Weighted clusters for the spin-1/2 J–Q model on the triangular kagome lattice with centred dodecagons, J = (0.4, 1, 1, 0.3), Q = 2

Spins 1/2 sit on the infinite triangular kagome lattice with centred dodecagons. Its 2D cell has ten sites (A, B1 to B3, C1 to C6), and C4(−1,1) is C4 shifted by (−1,1) cells. Each cell's 30 bonds form four symmetry classes:
class 1, J₁ = 0.4: B1–C1, B1–C2, B1–C3, B1–C4, B2–C1, B2–C4(−1,1), B2–C5, B2–C6(−1,1), B3–C2(0,−1), B3–C3, B3–C5(0,−1), B3–C6 (making a connected net)
class 2, J₂ = 1: C1–C2, C1–C5, C2–C5, C3–C4, C3–C6, C4–C6 (making triangles)
class 3, J₃ = 1: A–B1, A–B1(−1,0), A–B2, A–B2(0,−1), A–B3, A–B3(−1,1) (spokes, making a connected net)
class 4, J₄ = 0.3: A–C1, A–C2(−1,0), A–C3, A–C4(−1,0), A–C5(0,−1), A–C6(−1,1) (spokes, making six-arm stars)
H = Σ J Sᵢ·Sⱼ − Q Σ R counts each bond once, with Q = 2 and ħ = 1. Each cell has a term R on the rings A–C1–B1–C3, A–C1–B2–C6(−1,1), A–C2(−1,0)–B1(−1,0)–C4(−1,0), A–C2(−1,0)–B3(−1,1)–C6(−1,1), A–C3–B3–C5(0,−1) and A–C4(−1,0)–B2(0,−1)–C5(0,−1). On a ring 1–2–3–4, R = Π₁₂Π₃₄ + Π₁₄Π₂₃, with the singlet projector Πᵢⱼ = 1/4 − Sᵢ·Sⱼ. Bound the ground-state energy per site, e.

Bounds are rounded outwards (lower ones down, upper ones up). Unless stated otherwise, gaps and percentages come from the printed numbers.

Let c₁, c₂, c₃, c₄ be the means of ⟨S·S⟩ over each class and r that of ⟨R⟩ over the rings. Then e = 0.48 c₁ + 0.6 c₂ + 0.6 c₃ + 0.18 c₄ − 1.2 r. One bond has S·S = −3/4, 1/4 at total spin 0, 1, with levels −0.3, 0.1 in class 1; −0.75, 0.25 in classes 2 and 3; −0.225, 0.075 in class 4. R lies between 0 and 3/2. Term by term, e ≥ −(6/5) × 0.3 − (6/5) × 0.75 − (3/5) × 0.225 − (3/5) × 3 = −3.1950.

Any state bounds e from above. These repeat a unit along the given cell vectors, perhaps with commuting or disjoint gates on top, so that interval arithmetic can evaluate them on the infinite lattice.
optimized unit | repeated by | e ≤
ten unentangled spins | (1,0) (0,1) | −0.555 + 10⁻⁶
one 16-site and one 4-site cluster | (1,0) (1,−2) | −0.9085
one 16-site and one 4-site cluster joined by four 4-site gates | (1,0) (1,−2) | −0.9400

For Anderson's cluster bound, spread one cell's total couplings, 4.8 for c₁, 6 for c₂, 6 for c₃, 1.8 for c₄ and −12 for r, over the matching terms in a cluster, to make an operator W. Averaged over its symmetry copies, ⟨W⟩ = 10e in the ground state, so e ≥ λ/10 for its lowest eigenvalue λ. The weights can be tuned, and other terms added with weights that cancel over equivalent places, since neither changes that average. These are six of 48 clusters tried with tuned weights, each the best trade-off of bound and simplicity in its size range, except V, picked as a weaker contrast:
I, B1 with its six neighbours: B1, A, A(1,0), C1, C2, C3, C4
II, a class-3 bond with seven of its 14 neighbours: A, B1, A(1,0), C1, C3, C2, C4, C5(0,−1), C6(−1,1)
III, a class-3 bond with nine of its 14 neighbours: A, B1, A(1,0), C1, C3, C2, C4, B2, B3, C5(0,−1), C6(−1,1)
IV, a class-3 bond with eleven of its 14 neighbours: A, B1, A(1,0), C1, C3, C2, C4, B2, B3, C5(0,−1), C6(−1,1), C2(−1,0), C4(−1,0)
V, B1 with its six neighbours and six further sites: B1, A, A(1,0), B1(1,0), B1(−1,0), C1, C2, C3, C4, C5(0,−1), C6(0,1), C5(1,−1), C6(−1,1)
VI, a class-3 bond with twelve of its 14 neighbours: A, B1, A(1,0), B1(−1,0), C1, C3, C2, C4, B2, B3, C5(0,−1), C6(−1,1), C2(−1,0), C4(−1,0)

The table has certified lower bounds on e, with the number of free weights in brackets. The gap is from a row's best bound to the best trial state's energy, relative to 0.7900, that state's depth below the infinite-temperature energy −0.15.
cluster | sites | bonds by class | equal weights | tuned weights | added pair terms | added four-site terms | gap | seconds
I | 7 | 4+2+2+4 | −1.4794 | none free | none free | none free | 68% | <0.1
II | 9 | 4+2+2+6 | −1.4531 | −1.2937 (5) | −1.2910 (8) | −1.2782 (33) | 43% | 0.4
III | 11 | 8+2+4+6 | −1.4607 | −1.2258 (9) | −1.2256 (13) | −1.2067 (57) | 34% | 2
IV | 13 | 8+2+4+8 | −1.4475 | −1.1857 (10) | −1.1595 (22) | not run | 28% | 2
V | 13 | 4+2+4+8 | −1.4996 | −1.2811 (2) | −1.2725 (4) | not run | 42% | 1
VI | 14 | 10+2+5+8 | −1.3960 | −1.1290 (13) | −1.1249 (28) | not run | 23% | 7
On VI, tuned weights close 59% of the gap from −1.3960 and added pair terms 0.90%. The 11 sites of III beat the 13 of V by 0.0658.

Number the sites of VI from 1 to 14. Each row's terms share its weight evenly.
for | terms | equal weight | mean in a ground state of that W | tuned weight
c₁ | 2–5, 2–6 | 0.96 | −0.225 | 6.268
c₁ | 2–7, 2–8 | 0.96 | 0.077 | 7.317
c₁ | 4–13, 4–14 | 0.96 | −0.499 | −3.016
c₁ | 5–9, 6–10 | 0.96 | −0.132 | −3.107
c₁ | 9–12, 10–11 | 0.96 | −0.727 | −2.662
c₂ | 5–7, 6–8 | 6 | −0.512 | 6
c₃ | 1–2 | 1.2 | 0.027 | 1.731
c₃ | 1–4 | 1.2 | 0.140 | 1.726
c₃ | 1–9, 1–10 | 2.4 | 0.046 | 2.023
c₃ | 2–3 | 1.2 | −0.562 | 0.52
c₄ | 1–5, 1–6 | 0.45 | −0.300 | −0.018
c₄ | 1–11, 1–12 | 0.45 | −0.064 | 1.314
c₄ | 1–13, 1–14 | 0.45 | −0.303 | 0.982
c₄ | 3–7, 3–8 | 0.45 | −0.225 | −0.478
r | 1–5–2–6 | −2.4 | 0.744 | −2.083
r | 1–13–4–14 | −2.4 | 1.072 | −3.253
r | 1–5–9–12, 1–6–10–11 | −4.8 | 0.780 | −5.99
r | 3–7–2–8 | −2.4 | 0.240 | −0.674
Equal weights let r be 0.240 on 3–7–2–8 but 1.072 on the equivalent 1–13–4–14. Tuning gives these two terms the weights −0.67 and −3.3, and both means become 0.702 in a mixture of the tuned W's lowest states. For total Sᶻ = 0, 1, 2, 3, 4, W's lowest levels are −11.2896, −11.2896, −11.2896, −11.1324, −10.5871, and no other sector goes below the least of them. With these rounded weights, interval Cholesky factorization proves W ≥ −11.2896, so e ≥ −1.1290.

That optimum still tells apart operators that the lattice makes equivalent. Added terms equalize the sets (a), (b) and (c) in turn, each the best of up to four tried, using eight of the 15 further free weights.
set | added terms | mean just before its turn | weight
(a) | S·S on 5–6 | 0.067 | −0.315
(a) | S·S on 5–12, 6–11 | 0.100 | 0.181
(a) | S·S on 7–8 | 0.083 | 0.059
(a) | S·S on 11–14, 12–13 | 0.035 | −0.064
(a) | S·S on 13–14 | 0.200 | 0.139
(b) | S·S on 2–11, 2–12 | 0.035 | 0.481
(b) | S·S on 4–11, 4–12 | 0.026 | −0.042
(b) | S·S on 5–10, 6–9 | 0.006 | −0.475
(b) | S·S on 9–13, 10–14 | 0.042 | 0.036
(c) | S·S on 1–7, 1–8 | 0.086 | 0.683
(c) | S·S on 3–5, 3–6 | 0.072 | −0.683
The 18 earlier weights are now 6.172, 7.236, −2.897, −3.051, −2.66, 6, 2.263, 1.362, 2.074, 0.301, −0.272, 1.286, 1.363, −0.577, −2.292, −3.035, −5.997, −0.676. With this rounding, W ≥ −11.2666, so e ≥ −1.1267, a gain of 0.0023. With unrounded weights, the three steps bring 47%, 32% and 21% of the gain. The table's −1.1249 comes from a separate certificate, with all 28 free weights tuned to seven decimals.

The best lower bound is the table's entry for VI with added pair terms, whose certificate isn't printed. So −1.1249 ≤ e ≤ −0.9400, which is 0.3850 to 0.5699 below the unentangled state's −0.555.
uncertified mean | optimum of cluster VI | best trial state | difference × coefficient in e
c₁ | −0.2432 | −0.2435 | −0.0001
c₂ | −0.1964 | −0.0392 | 0.0943
c₃ | −0.0187 | 0.0248 | 0.0261
c₄ | −0.2128 | −0.2145 | −0.0003
r | 0.7007 | 0.6466 | 0.0649
The last column adds up to 0.1849, which is cluster VI's gap.

Retuning cluster IV, without added terms, at other values of Q gives these bounds, beside some of its uncertified means:
Q | e ≥ | r
0.5 | −0.7498 | 0.19
1 | −0.8289 | 0.36
1.5 | −0.9797 | 0.65
2.5 | −1.4100 | 0.77
3 | −1.6434 | 0.79
4 | −2.1243 | 0.81
Used as a trial state at another Q, the original ground state has energy e + (−0.6 r)(Q − 2), which can't be below that row's bound. Since e ≤ −0.9400, Q = 4 gives r ≤ (−2.1243 + 0.9400)/(−1.2) ≤ 0.987 and Q = 0.5 gives r ≥ (−0.7498 + 0.9400)/0.9 ≥ 0.211.